The Lipkin–Meshkov–Glick model with 80 fermions: bounds from sums of squares

80 fermions occupy two 80-fold levels a distance 200 apart, in the multiplet of largest quasi-spin. They have the pair-scattering term −(S₊² + S₋²)/2, an exchange term −(S_x² + S_y²) and a one-body mixing −20 S_x. On the 81 states of S = 40, with [S_x, S_y] = iS_z,
H = −2 S_x² − 20 S_x + 200 S_z.
Bound the lowest eigenvalue E.

Bounds are rounded outwards (lower ones down, upper ones up). Gaps and percentages come from the printed numbers, unless stated otherwise.

A coherent state along the unit vector n has ⟨S_x²⟩ = 1580 n_x² + 20, so ⟨H⟩ = −3160 n_x² − 800 n_x + 8000 n_z − 40. At n = (0.36, 0, −√0.8704), E ≤ −8201.15. At the unrounded minimum the curvatures of ⟨H⟩/S are 76.18 and 214.1, so harmonic fluctuations would lower its −8201.174 by (√214.1 − √76.18)²/4, to −8209.888 (uncertified). With m the projection on the unrounded best n, the states m = 39 and 38 lie 145 and 291 above m = 40, and |⟨40|H|38⟩| ≈ 49.1. Mixing m ≥ 38 gives E ≤ −8209.222, m ≥ 36 gives E ≤ −8209.950, m ≥ 32 gives E ≤ −8210.041 and m ≥ 24 gives E ≤ −8210.042.

Berezin–Lieb. H is an integral over coherent-state projectors, which resolve the identity, of a function found by S_x → 41 n_x and S_x² → 41·41.5 n_x² − 20.5. So E is at least that function's minimum on the sphere. The function is −3403 n_x² − 820 n_x + 8200 n_z + 41. Adding 4457.93 (n² − 1) and completing squares, E ≥ 41 − 4457.93 − 410²/1054.93 − 4100²/4457.93 ≥ −8347.09.

Real squares. Adding 2.66 times the Casimir S_x² + S_y² + S_z² = 1640 gives H + 4362.4 = 0.66 S_x² + 2.66 S_y² + 2.66 S_z² − 20 S_x + 200 S_z. Completing each square, E ≥ −4362.4 − 10²/0.66 − 100²/2.66 ≥ −8273.32. Equality would need the sharp values S_x ≈ 15.2, S_y = 0 and S_z ≈ −37.6, against ΔS_x ΔS_y ≥ |⟨S_z⟩|/2 ≈ 18.8.

Complex squares are positive too, and bring in the commutators:
A = 0.659 S_x − 1.059 iS_y − 9.2025, A†A = 0.434281 S_x² + 1.121481 S_y² − 12.128895 S_x + 0.697881 S_z + 84.68600625,
B = 2.659 S_z − 1.595 iS_y + 99.4705, B†B = 2.544025 S_y² + 7.070281 S_z² − 4.241105 S_x + 528.984119 S_z + 9894.38037025.
With 2.659 times the Casimir,
H + 4360.76 = 0.659 S_x² + 2.659 S_y² + 2.659 S_z² − 20 S_x + 200 S_z = A†A/0.659 + B†B/2.659 + r S_y² − 9.2025²/0.659 − 99.4705²/2.659,
where r = 2.659 − 1.059²/0.659 − 1.595²/2.659 ≈ 0.00045 > 0. So E ≥ −4360.76 − 9.2025²/0.659 − 99.4705²/2.659 ≥ −8210.36.

Diagonalization gives E ≤ −8210.04283, which is about 8.87 below the best coherent state's −8201.174. Gaps are shares of that 8.87. The ground state's unrounded moments give ⟨A†A/0.659⟩ ≈ 0.10, ⟨B†B/2.659⟩ ≈ 0.21 and ⟨r S_y²⟩ ≈ 0.0053. The harmonic estimate is too high by 1.7%. The best sums of squares of polynomials of degree d in the spin give these bounds, beside the (uncertified) moments of their dual solutions. Each row has its own certificate, which isn't printed, so d = 1 can beat the rounded squares above.
d | operators | E ≥ | gap | ⟨S_x²⟩ | ⟨S_y²⟩ | ⟨S_z²⟩ | ⟨S_x⟩ | ⟨S_z⟩ | time
1 | 4 | −8210.35238 | 3.5% | 224.95 | 11.64 | 1403.41 | 13.96 | −37.41 | 30 ms
2 | 9 | −8210.04284 | 0.00011% | 225.00 | 11.88 | 1403.12 | 13.98 | −37.40 | 60 ms
exact | – | −8210.04284 | – | 225.00 | 11.88 | 1403.12 | 13.98 | −37.40 | –

For other spins, with the linear terms multiplied by S/40, the energy, that scale and each method's gap are below. The row S = 40 uses the figures above, and the others unrounded ones.
S | E ≤ | scale | Berezin–Lieb | real squares | d = 1 | d = 2
10 | −521.39 | 2.21 | 1575% | 697% | 17% | ≤0.01%
20 | −2063.49 | 4.45 | 1547% | 704% | 7.5% | ≤0.01%
40 | −8210.04 | 8.87 | 1545% | 713% | 3.5% | 0.00011%
80 | −32752.66 | 17.7 | 1548% | 720% | 1.7% | ≤0.01%